Free energy of the spin-½ XY ferromagnet on the stacked honeycomb lattice at T = 4

The infinite stacked honeycomb lattice has sites A and B in each cell (x,y,z). The bonds are A–A(0,0,1), A–B, A–B(−1,0,0), A–B(0,−1,0), B–B(0,0,1) and their translates, where a bare letter means cell 0. Each site has Pauli matrices X, Y, Z, and H is the sum of −XᵢXⱼ − YᵢYⱼ over bonds. Bound f = −T ln tr e^(−H/T) per site.

Bounds are rounded outwards (lower ones down, upper ones up). Gaps and their scale Δ come from the printed numbers, and Δ is rounded up.

Cover the lattice with copies of a tile of N sites. The product of their Gibbs states gives Nf ≤ −T ln tr e^(−H_tile/T) + ⟨cut bonds⟩ (Gibbs–Bogoliubov). For a lower bound, put bonds related by H's symmetries in one class, and divide each coupling in the tile by the share of its class that the tiles keep. H is then the mean of that tiling's symmetric images, and as f is concave in H, Nf is at least the scaled tile's free energy.

The tile 1 = A, 2 = B has these levels, with Sᶻ = ΣZᵢ/2.
Sᶻ = 0: on ↑↓, ↓↑, [0, −2; −2, 0] gives −2, 2
Sᶻ = ±1: 0
The trace is e^(1/2) + 2 + e^(−1/2) ≈ 4.2553, and the cut bonds average zero, so f ≤ −2.8963. It lacks a class of bond, and so gives no lower bound.

The tile 1 = A(0,0,−1), 2 = B(0,0,−1), 3 = A, 4 = B, repeated by (1,0,0), (0,1,0) and (0,0,2), has these levels.
Sᶻ = 0: on ↑↑↓↓, ↑↓↑↓, ↑↓↓↑, ↓↑↑↓, ↓↑↓↑, ↓↓↑↑, [0, 0, −2, −2, 0, 0; 0, 0, −2, −2, 0, 0; −2, −2, 0, 0, −2, −2; −2, −2, 0, 0, −2, −2; 0, 0, −2, −2, 0, 0; 0, 0, −2, −2, 0, 0] gives −4√2, 0 (×4), 4√2
Sᶻ = ±1: on ↑↑↑↓, ↑↑↓↑, ↑↓↑↑, ↓↑↑↑, [0, −2, −2, 0; −2, 0, 0, −2; −2, 0, 0, −2; 0, −2, −2, 0] gives −4, 0 (×2), 4
Sᶻ = ±2: 0
The trace is e^(1.414) + 2e^(1) + 10 + 2e^(−1) + e^(−1.41) ≈ 20.53, so f ≤ −3.0218. Scaling 1–2, 3–4 by 3 and 1–3, 2–4 by 2 makes the trace e^(3.6056) + 2e^(5/2) + 2e^(1/2) + 6 + 2e^(−1/2) + 2e^(−5/2) + e^(−3.61) ≈ 71.87, so f ≥ −4.2749.

The tile 1 = A(0,0,−1), 2 = B(0,0,−1), 3 = A, 4 = B, 5 = A(0,0,1), 6 = B(0,0,1), repeated by (1,0,0), (0,1,0) and (0,0,3), has these levels.
Sᶻ = 0: −9.069, −2 − 2√2, −4.301, −2√3 (×2), −3.354, −2 (×2), 2 − 2√2, −0.122, 0.122, −2 + 2√2, 2 (×2), 3.354, 2√3 (×2), 4.301, 2 + 2√2, 9.069
Sᶻ = ±1: the characteristic polynomial has the factor E⁴ − 72E² + 640, and the levels are −7.849, −2√6, −3.223, −2√2 (×2), 0 (×5), 2√2 (×2), 3.223, 2√6, 7.849
Sᶻ = ±2: on ↑↑↑↑↑↓, ↑↑↑↑↓↑, ↑↑↑↓↑↑, ↑↑↓↑↑↑, ↑↓↑↑↑↑, ↓↑↑↑↑↑, [0, −2, −2, 0, 0, 0; −2, 0, 0, −2, 0, 0; −2, 0, 0, −2, −2, 0; 0, −2, −2, 0, 0, −2; 0, 0, −2, 0, 0, −2; 0, 0, 0, −2, −2, 0] gives −2 − 2√2, −2, 2 − 2√2, −2 + 2√2, 2, 2 + 2√2
Sᶻ = ±3: 0
With them unrounded, the trace is e^(2.27) + 2e^(1.96) + 2e^(1.22) + 3e^(1.21) + e^(1.08) + … ≈ 98.81, so f ≤ −3.0621. Scaling 1–2, 3–4, 5–6 by 3 and 1–3, 2–4, 3–5, 4–6 by 3/2 makes the trace e^(5.20) + 2e^(4.29) + 2e^(3.18) + 3e^(2.56) + 2e^(2.29) + … ≈ 516.0, so f ≥ −4.1641.

These are the bounds from the most compact tiles found, with times that leave out that search.
N | bonds kept | f ≥ | f ≤ | time
2 | 1 of 5 | – | −2.8963 | <0.01 s
4 | 4 of 10 | −4.2749 | −3.0218 | 0.01 s
6 | 7 of 15 | −4.1641 | −3.0621 | 0.01 s
8 | 10 of 20 | −3.9557 | −3.0823 | 0.02 s
10 | 13 of 25 | −3.9171 | −3.0939 | 0.1 s
12 | 18 of 30 | −3.8024 | −3.1432 | 2 s

Now order the sites by z, then y, then x, then letter. Give each a shield, a few earlier sites, and let h be its bonds to earlier sites. By strong subadditivity, f is at least the mean over sites of ⟨h⟩ − T[S(site and shield) − S(shield)]. Each term alone is at least −T ln λmax(R), where R is e^(−h/T) traced over the site.
A has the earlier neighbours B(−1,0,0), B(0,−1,0), A(0,0,−1), and R has eigenvalues 2.128 (×4), 2.399 (×2), 2.942 (×2). Its shield then grows by B(0,0,−1), B(1,−1,0).
B has the earlier neighbours A, B(0,0,−1), and R has eigenvalues 2.000, 2.261 (×2), 2.521. Its shield then grows by B(1,−1,0), A(0,1,−1), A(1,0,−1).
So −2 ln(2.942 × 2.521) gives f ≥ −4.01. The Markov entropy decomposition instead minimizes that mean over density matrices that agree wherever their images under H's symmetries overlap, with shields grown to k sites. Its gap to the best tiling's f ≤ −3.1432 is given relative to Δ = 0.715, the most that the best lower bound lets f lie below −T ln 2.
k | unknown averages | f ≥ | gap/Δ | time
2 | 16 | −3.7684 | 87% | 0.2 s
3 | 31 | −3.6680 | 73% | 0.3 s
4 | 91 | −3.5247 | 53% | 0.7 s
5 | 451 | −3.4872 | 48% | 4 s

These are some uncertified averages in the density matrices that attain those bounds, with a dash where none of them holds the sites.
average | k = 2 | k = 3 | k = 5
⟨XX⟩ on A, A(0,0,1) | 0.371 | 0.363 | 0.313
⟨XX⟩ on A, B | 0.372 | 0.346 | 0.309
⟨XX⟩ on B(−1,0,0), B(0,−1,0) | 0.565 | 0.319 | 0.234
⟨XX⟩ on B(−1,0,0), A(0,0,−1) | 0.571 | 0.493 | 0.249
⟨XX⟩ on A, B(1,−1,0) | – | 0.551 | 0.217
⟨XX⟩ on B(0,0,−1), B(1,−1,0) | – | 0.530 | 0.404

With translations as the only lattice symmetry, k = 4 gives −3.5767. For comparison, the high-temperature series −T ln 2 − (5/2)T⁻¹ + (3/4)T⁻³ is no bound. It is set beside the bounds on f here.
T | k = 4 ≥ | tiles ≤ | series
16 | −11.251 | −11.184 | −11.246
8 | −5.882 | −5.732 | −5.856
4 | −3.525 | −3.143 | −3.386
2 | −2.909 | −2.096 | −2.543
1 | −2.919 | −1.841 | −2.443